Lowest energy at 6 flux quanta per cell in a square lattice with plane group p4mm

A spinless charge in the infinite plane has H = (−i∇ − A)² + V, with

V = 0.2 C₁ + 0.2 C₂ + 0.1 C₃
C₁ = cos x + cos y
C₂ = cos x cos y
C₃ = cos 2x cos 2y

Lengths are in units of a/2π and energies of (2πħ/a)²/2m, for a square of side a. Reciprocal vectors G = (h, j) have integer entries, and |G|² = h² + j². The field B = curl A is uniform, and B times the cell's area is 2π × 6. Bound the bottom E₀ of the spectrum.

Bounds are rounded outwards (lower ones down, upper ones up) unless marked ≈, and the factors exp(−X/2) and √(1 − exp(−X)) below are rounded up. Percentages come from the printed numbers.

The cell's area is 4π², so B ≈ 0.9549297, and without V the Landau levels are (2n + 1)B. Term by term V ≥ −(0.2×2 + 0.2×1 + 0.1×1) = −0.7, and subdividing the cell proves V ≥ v = −0.301. Hence E₀ ≥ B + v ≥ 0.653. By the diamagnetic inequality, E₀ is also at least its value with no field, which plane waves put above −0.038. To mix the two, let K = (−i∇ − A)² ≥ B and write H = 0.9K + (0.1K + V). The bracket is at least the bottom of −0.1∇² + V, which plane waves put above −0.136. So E₀ ≥ 0.9B − 0.136 ≥ 0.723, better than either.

Let P project on the lowest Landau level. It turns a wave exp(iG·r) into exp(−X/2) times a unitary, with X = |G|²/2B. These are the waves of V and V²:

wave | G² | sum of coefficients' sizes ≤ | X | exp(−X/2) ≤
C₁ | 1 | 2 | 0.524 | 0.770
C₂ | 2 | 1 | 1.047 | 0.593
C₃ | 8 | 1 | 4.19 | 0.124
C₄ = cos 2x + cos 2y | 4 | 2 | 2.094 | 0.351
C₅ = cos 2x cos y + cos x cos 2y | 5 | 2 | 2.618 | 0.271
C₆ = cos 3x cos y + cos x cos 3y | 10 | 2 | 5.24 | 0.073
C₇ = cos 3x cos 2y + cos 2x cos 3y | 13 | 2 | 6.81 | 0.034
C₈ = cos 4x + cos 4y | 16 | 2 | 8.38 | 0.016
C₉ = cos 3x cos 3y | 18 | 1 | 9.425 | 0.009
C₁₀ = cos 4x cos 4y | 32 | 1 | 16.8 | 0.001

So ‖PVP‖ ≤ 0.4×0.77 + 0.2×0.593 + 0.1×0.124 = 0.439. Each wave leaks out of the level with amplitude √(1 − exp(−X)), so the squared coupling to higher levels is at most (0.4×0.639 + 0.2×0.806 + 0.1×0.993)² ≤ 0.267. It's also at most ‖PV²P‖, and
V² = 0.0525 + 0.04 C₁ + 0.09 C₂ + 0.01 C₃ + 0.03 C₄ + 0.06 C₅ + 0.01 C₆ + 0.02 C₇ + 0.0025 C₈ + 0.01 C₉ + 0.0025 C₁₀
makes that at most 0.0525 + 0.08×0.77 + 0.09×0.593 + 0.01×0.124 + 0.06×0.351 + 0.12×0.271 + 0.02×0.073 + 0.04×0.034 + 0.005×0.016 + 0.01×0.009 + 0.0025×0.001 ≤ 0.226. The two blocks of H are at least B − 0.439 ≥ 0.5159 and 3B + v ≥ 2.5637. The 2×2 matrix with that diagonal and squared coupling 0.226 gives E₀ ≥ 0.410, which is no improvement. From above, the level's Gaussian state damps each wave by exp(−X). Centred at (1, 1)π, where C₁ ≈ −2.00, C₂ ≈ 1.00 and C₃ ≈ 1.00, it gives E₀ ≤ 0.790.

The unitaries for (1, 0) and (0, 1) commute up to exp(±2πi × 1/6), so they reduce to 6×6 clock and shift matrices, times phases exp(iθ₁) and exp(iθ₂). Now let P keep N levels. At each θ, Ritz's method gives an upper bound. Any E < (2N + 1)B + v is a lower one if no eigenvalue falls below it on subtracting [PV²P − (PVP)²]/[(2N + 1)B + v − E] (Schur). The best state's energy is stationary in θ, so a grid of half-spacing δ misses it by at most ½Σ|V(G)|(|h| + |j|)²δ² ≈ 1.40δ², an allowance that the lower bounds include.

N | (2N + 1)B + v | E₀ ≥ | E₀ ≤ | width/(B − E₀) | allowance for θ | time
1 | 2.56 | 0.7756 | 0.7786 | 1.7% | 1.5×10⁻⁵ | 0.3 s
2 | 4.47 | 0.7770 | 0.7785 | 0.85% | 1.5×10⁻⁵ | 0.4 s
4 | 8.29 | 0.77760 | 0.77796 | 0.20% | 1.5×10⁻⁵ | 0.7 s
8 | 15.93 | 0.777673 | 0.777695 | 0.012% | 1.5×10⁻⁵ | 2.3 s
14 | 27.39 | 0.777674 | 0.777690 | 0.0090% | 1.5×10⁻⁵ | 4.8 s

So 0.777674 ≤ E₀ ≤ 0.777690, and the lattice lowers the energy by between 0.177239 and 0.177256. The lowest level's upper bound alone finds 99% of the proved 0.177239. At other fields:

flux quanta | B | E₀ | B − E₀
0 | 0 | [−0.038, −0.037] | [0.037, 0.038]
3 | 0.4775 | [0.324, 0.326] | [0.151, 0.154]
6 | 0.9549297 | [0.777674, 0.777690] | [0.177239, 0.177256]
12 | 1.9099 | [1.712, 1.714] | [0.195, 0.198]